The spinless Salpeter equation for a particle of mass 5 in a sum of two powers

In the continuum in three dimensions (ħ = c = 1), H = √(p² + 25) + V(r), with V = r² + r^(3/2). Bound the lowest level E for ℓ = 0, 1 and 2. Gaps are relative to the kinetic energy, without the rest mass.

Bounds are rounded outwards (lower ones down, upper ones up). Gaps and other percentages come from the printed numbers.

Two local substitutes for the root give lower bounds. One is Herbst's inequality, which in the sector ℓ is |p| ≥ C/r with C = 2Γ(ℓ/2 + 1)²/Γ(ℓ/2 + ½)². It's applied after √(p² + 25) ≥ s|p| + 5√(1 − s²) for any s in [0, 1]. The other uses that the square root is operator monotone: for any φ(r), 25 + p² ≥ M = 25 + φ′ + (2ℓ + 2)φ/r − φ², so H ≥ V + √M if M ≥ 0. From above, the root lies below each tangent (25 + p² + μ²)/(2μ), which gives a Schrödinger operator, and Ritz's method can take it exactly in momentum space. All bounds are proved in interval arithmetic. Brackets show the gap to the best bound on the other side.

For ℓ = 0, where the kinetic energy is about 0.658 (uncertified):
- With C = 2/π and s = 0.34, V + 0.34C/r ≥ 0.9467, with its minimum at r ≈ 0.36, and the mass adds about 4.7021, so E ≥ 5.648 (108%).
- φ = 20.1r/(4 + r²) gives M = 25 + 60.3/(4 + r²) − 444.21r²/(4 + r²)² and E ≥ 6.330 (4.4%), tightest at r ≈ 0 and 0.74.
- φ = 19.7r/(4 + r²) + 0.04e^(−5r) gives M = 25 + 59.1/(4 + r²) − 427.49r²/(4 + r²)² + 0.08e^(−5r)/r − 0.2e^(−5r) − 1.576r e^(−5r)/(4 + r²) − 0.0016e^(−10r) and E ≥ 6.342 (2.5%), tightest at r ≈ 0.16 and 0.62.
- The best φ solves a Klein–Gordon problem: a validated node count shows 25 + p² ≥ max(6.3554 − V, 0)², so E ≥ 6.3554 (0.50%).
- The nonrelativistic tangent μ = 5 adds 5 to the level of p²/10 + V, at most 1.42145, so E ≤ 6.4215 (10%).
- The tangent μ = 5.66 adds about 5.03848 to the level of p²/11.32 + V, at most 1.34218, so E ≤ 6.3807 (3.8%).
- The radial function e^(−3r) has ⟨V⟩ ≈ 0.72905 and ⟨p²⟩ = 9, so Jensen's inequality would put its kinetic term below 5.83096. Its momentum density, ∝ p²/(p² + 9)⁴, gives about 5.75253, so E ≤ 6.4816 (19%).
- Polynomials of 4, 6 and 8 terms times e^(−10r) give E ≤ 6.44732, 6.35956 and 6.35869 (1.0 s).
So 6.3554 ≤ E ≤ 6.35869, a gap of 0.50%. The last Ritz step gained 26% of that.

For ℓ = 1, where the kinetic energy is about 1.07 (uncertified):
- With C = π/2 and s = 0.48, V + 0.48C/r ≥ 2.077, with its minimum at r ≈ 0.57, and the mass adds about 4.386, so E ≥ 6.46 (66%).
- φ = 20.7r/(4 + r²) gives M = 25 + 103.5/(4 + r²) − 469.89r²/(4 + r²)² and E ≥ 7.126 (3.5%), tightest at r ≈ 0.74.
- φ = 16r/(4 + r²) + 2.37r/√(4 + r²) gives M = 25 + 11.85/√(4 + r²) + 80/(4 + r²) − 5.6169r²/(4 + r²) − 78.21r²/(4 + r²)^(3/2) − 288r²/(4 + r²)² and E ≥ 7.134 (2.8%), tightest at r ≈ 0 and 0.80.
- The best φ gives E ≥ 7.1596 (0.38%).
- The nonrelativistic tangent μ = 5 adds 5 to the level of p²/10 + V, at most 2.29830, so E ≤ 7.2983 (13%).
- The tangent μ = 6.1 adds about 5.09918 to the level of p²/12.2 + V, at most 2.09544, so E ≤ 7.1947 (3.3%).
- The radial function r e^(−3.7r) has ⟨V⟩ ≈ 1.14373 and ⟨p²⟩ = 13.69, so Jensen's inequality would put its kinetic term below 6.22013. Its momentum density, ∝ p⁴/(p² + 13.69)⁶, gives about 6.13868, so E ≤ 7.2825 (11%).
- Polynomials of 4, 6 and 8 terms times r e^(−8r) give E ≤ 7.165026, 7.163678 and 7.163632 (1.1 s).
So 7.1596 ≤ E ≤ 7.163632, a gap of 0.38%. The last Ritz step gained 1.1% of that.

For ℓ = 2, where the kinetic energy is about 1.46 (uncertified):
- With C = 8/π and s = 0.57, V + 0.57C/r ≥ 3.144, with its minimum at r ≈ 0.73, and the mass adds about 4.108, so E ≥ 7.25 (46%).
- φ = 22r/(4 + r²) gives M = 25 + 154/(4 + r²) − 528r²/(4 + r²)² and E ≥ 7.870 (3.8%), tightest at r ≈ 0.87.
- φ = 16r/(4 + r²) + 2.8r/√(4 + r²) gives M = 25 + 19.6/√(4 + r²) + 112/(4 + r²) − 7.84r²/(4 + r²) − 92.4r²/(4 + r²)^(3/2) − 288r²/(4 + r²)² and E ≥ 7.885 (2.8%), tightest at r ≈ 0.86.
- The best φ gives E ≥ 7.9211 (0.30%).
- The nonrelativistic tangent μ = 5 adds 5 to the level of p²/10 + V, at most 3.15281, so E ≤ 8.1529 (16%).
- The tangent μ = 6.5 adds about 5.17308 to the level of p²/13 + V, at most 2.78996, so E ≤ 7.9631 (2.9%).
- The radial function r² e^(−4.3r) has ⟨V⟩ ≈ 1.53005 and ⟨p²⟩ = 18.49, so Jensen's inequality would put its kinetic term below 6.59470. Its momentum density, ∝ p⁶/(p² + 18.49)⁸, gives about 6.50879, so E ≤ 8.0389 (8.1%).
- Polynomials of 4, 6 and 8 terms times r² e^(−8r) give E ≤ 7.927153, 7.925533 and 7.925495 (1.1 s).
So 7.9211 ≤ E ≤ 7.925495, a gap of 0.30%. The last Ritz step gained 0.86% of that.

The step from ℓ = 0 to ℓ = 1 is therefore between 0.8009 and 0.8083.